A sum of squares for a compass model in a field on an infinite chain with bonds up to third neighbours

Each site has a spin ½ with Pauli matrices X, Y, Z, and a string is a product of these. H is the sum of h over all shifts of the site numbers. Enclose the ground-state energy per site, e₀, for
  (a) h = −2Z₁Z₂ − 2X₁X₃ − 2Y₁Y₄ − 2X₁ − Z₁
  (b) h = −X₁X₂ − 2Z₁Z₃ − 2Y₁Y₄ − 2X₁ − 2Z₁
  (c) h = −Z₁Z₂ + Y₁Y₃ − X₁X₄ − X₁ − Z₁

Bounds are rounded outwards (lower ones down, upper ones up). Unless stated otherwise, percentages come from the rounded numbers as printed.

(a) Giving each term its own lowest eigenvalue, e₀ ≥ −9. The aim is to write the energy as a constant plus squares A†A, whose means cannot be negative. H is unchanged by shifts. Average the ground state over them, and write ≃ between operators that then have equal means. In A†A, two strings with real coefficients leave a cross term only if they commute, and a relative factor i reverses that. Take
  A₁ = 12 − 2Z₁Z₂ − 2Z₂Z₃ − 4X₂X₄ − 4Y₂Y₅ − 5X₂ − 3Z₂
    A₁² = 218 − 48Z₁Z₂ − 48Z₂Z₃ − 96X₂X₄ − 96Y₂Y₅ − 120X₂ − 72Z₂ + 8Z₁Z₃ + 12Z₁ + 12Z₃ + 40X₄ ≃ 218 − 96Z₁Z₂ − 96X₁X₃ − 96Y₁Y₄ − 80X₁ − 48Z₁ + 8Z₁Z₃
  A₂ = Z₁ − 2Z₃ + 2iY₃
    A₂†A₂ = 9 − 4Z₁Z₃ − 8X₃ ≃ 9 − 4Z₁Z₃ − 8X₁
Let W = A₁² + 2A₂†A₂, and compare it with the energy term by term:
operator | coefficient in W | in 48h
Z₁Z₂ | −96 | −96
X₁X₃ | −96 | −96
Y₁Y₄ | −96 | −96
X₁ | −80 + 2·(−8) = −96 | −96
Z₁ | −48 | −48
Z₁Z₃ | 8 + 2·(−4) = 0 | 0
1 | 218 + 2·9 = 236 | 0
So 48h ≃ W − 236. As ⟨W⟩ ≥ 0, e₀ ≥ −59/12 ≥ −4.9167.

For an upper bound, take the state (unnormalized, with Z = 1 on ↑), repeated every two sites:
  3|↑↑⟩ + 2|↑↓⟩ + 2|↓↑⟩ + |↓↓⟩ on sites 2 and 5, with ⟨X₂⟩ = ⟨X₅⟩ = 8/9, ⟨Y₂⟩ = ⟨Y₅⟩ = 0, ⟨Z₂⟩ = ⟨Z₅⟩ = 4/9, ⟨Y₂Y₅⟩ = 1/9
A term's mean is the product of its parts' means in the blocks. The terms of h and of its shift by 1 give e₀ ≤ [−2·(4/9)·(4/9) − 2·(8/9)·(8/9) − 2·(8/9) − 4/9 − 2·(4/9)·(4/9) − 2·(8/9)·(8/9) − 2·(1/9) − 2·(8/9) − 4/9]/2 = −349/81 ≤ −4.3086.

Hence −4.9167 ≤ e₀ ≤ −4.3086, a gap of 14% of the trial energy's depth below the spectrum's mean (at 0). A ring of 12 sites gives −4.532 (uncertified). Of the unrounded lower bound's slack in that ring, in shares rounded to add up, the squares in turn hold 86%, 14%.

(b) Term by term, e₀ ≥ −9. Average as before. Take
  A₁ = 12 − 4Y₁Y₄ − 4Z₂Z₄ − 2X₄X₅ − 5X₄ − 6Z₄
    A₁² = 241 − 96Y₁Y₄ − 96Z₂Z₄ − 48X₄X₅ − 120X₄ − 144Z₄ + 48Z₂ + 20X₅ ≃ 241 − 96Y₁Y₄ − 96Z₁Z₃ − 48X₁X₂ − 100X₁ − 96Z₁
Let W = A₁²:
operator | in W | in 48h
X₁X₂ | −48 | −48
Z₁Z₃ | −96 | −96
Y₁Y₄ | −96 | −96
X₁ | −100 | −96
Z₁ | −96 | −96
1 | 241 | 0
So 48h ≃ W − 241 + 4X₁. As ⟨W⟩ ≥ 0 and no string's mean exceeds 1 in size, e₀ ≥ (−241 − 4)/48 = −245/48 ≥ −5.1042.

For an upper bound, take the state, repeated every two sites:
  4|↑↑⟩ + |↑↓⟩ + |↓↑⟩ on sites 2 and 5, with ⟨X₂⟩ = ⟨X₅⟩ = 4/9, ⟨Y₂⟩ = ⟨Y₅⟩ = 0, ⟨Z₂⟩ = ⟨Z₅⟩ = 8/9, ⟨Y₂Y₅⟩ = 1/9
The terms of h and of its shift by 1 give e₀ ≤ [−(4/9)·(4/9) − 2·(8/9)·(8/9) − 2·(4/9) − 2·(8/9) − (4/9)·(4/9) − 2·(8/9)·(8/9) − 2·(1/9) − 2·(4/9) − 2·(8/9)]/2 = −41/9 ≤ −4.5555.

Hence −5.1042 ≤ e₀ ≤ −4.5555, a gap of 12% of the trial energy's depth below the spectrum's mean (at 0). A ring of 12 sites gives −4.688.

(c) Term by term, e₀ ≥ −5. Average as before. Take
  A₁ = 6 − 2X₁X₄ + 2Y₂Y₄ − 2Z₃Z₄ − 3X₄ − 3Z₄
    A₁² = 66 − 24X₁X₄ + 24Y₂Y₄ − 24Z₃Z₄ − 36X₄ − 36Z₄ + 12X₁ + 12Z₃ ≃ 66 − 24X₁X₄ + 24Y₁Y₃ − 24Z₁Z₂ − 24X₁ − 24Z₁
Let W = A₁²:
operator | in W | in 24h
Z₁Z₂ | −24 | −24
Y₁Y₃ | 24 | 24
X₁X₄ | −24 | −24
X₁ | −24 | −24
Z₁ | −24 | −24
1 | 66 | 0
So 24h ≃ W − 66. Thus e₀ ≥ −11/4 = −2.75.

For an upper bound, take the state, repeated every two sites:
  5|↑↑⟩ + 2|↑↓⟩ + 2|↓↑⟩ + |↓↓⟩ on sites 1 and 2, with ⟨X₁⟩ = ⟨Z₁⟩ = ⟨X₂⟩ = ⟨Z₂⟩ = 12/17, ⟨Y₁⟩ = ⟨Y₂⟩ = 0, ⟨Z₁Z₂⟩ = 9/17
The terms of h and of its shift by 1 give e₀ ≤ [−9/17 − (12/17)·(12/17) − 12/17 − 12/17 − (12/17)·(12/17) − (12/17)·(12/17) − 12/17 − 12/17]/2 = −1401/578 ≤ −2.4238.

Hence −2.75 ≤ e₀ ≤ −2.4238, a gap of 13% of the trial energy's depth below the spectrum's mean (at 0). A ring of 12 sites gives −2.546.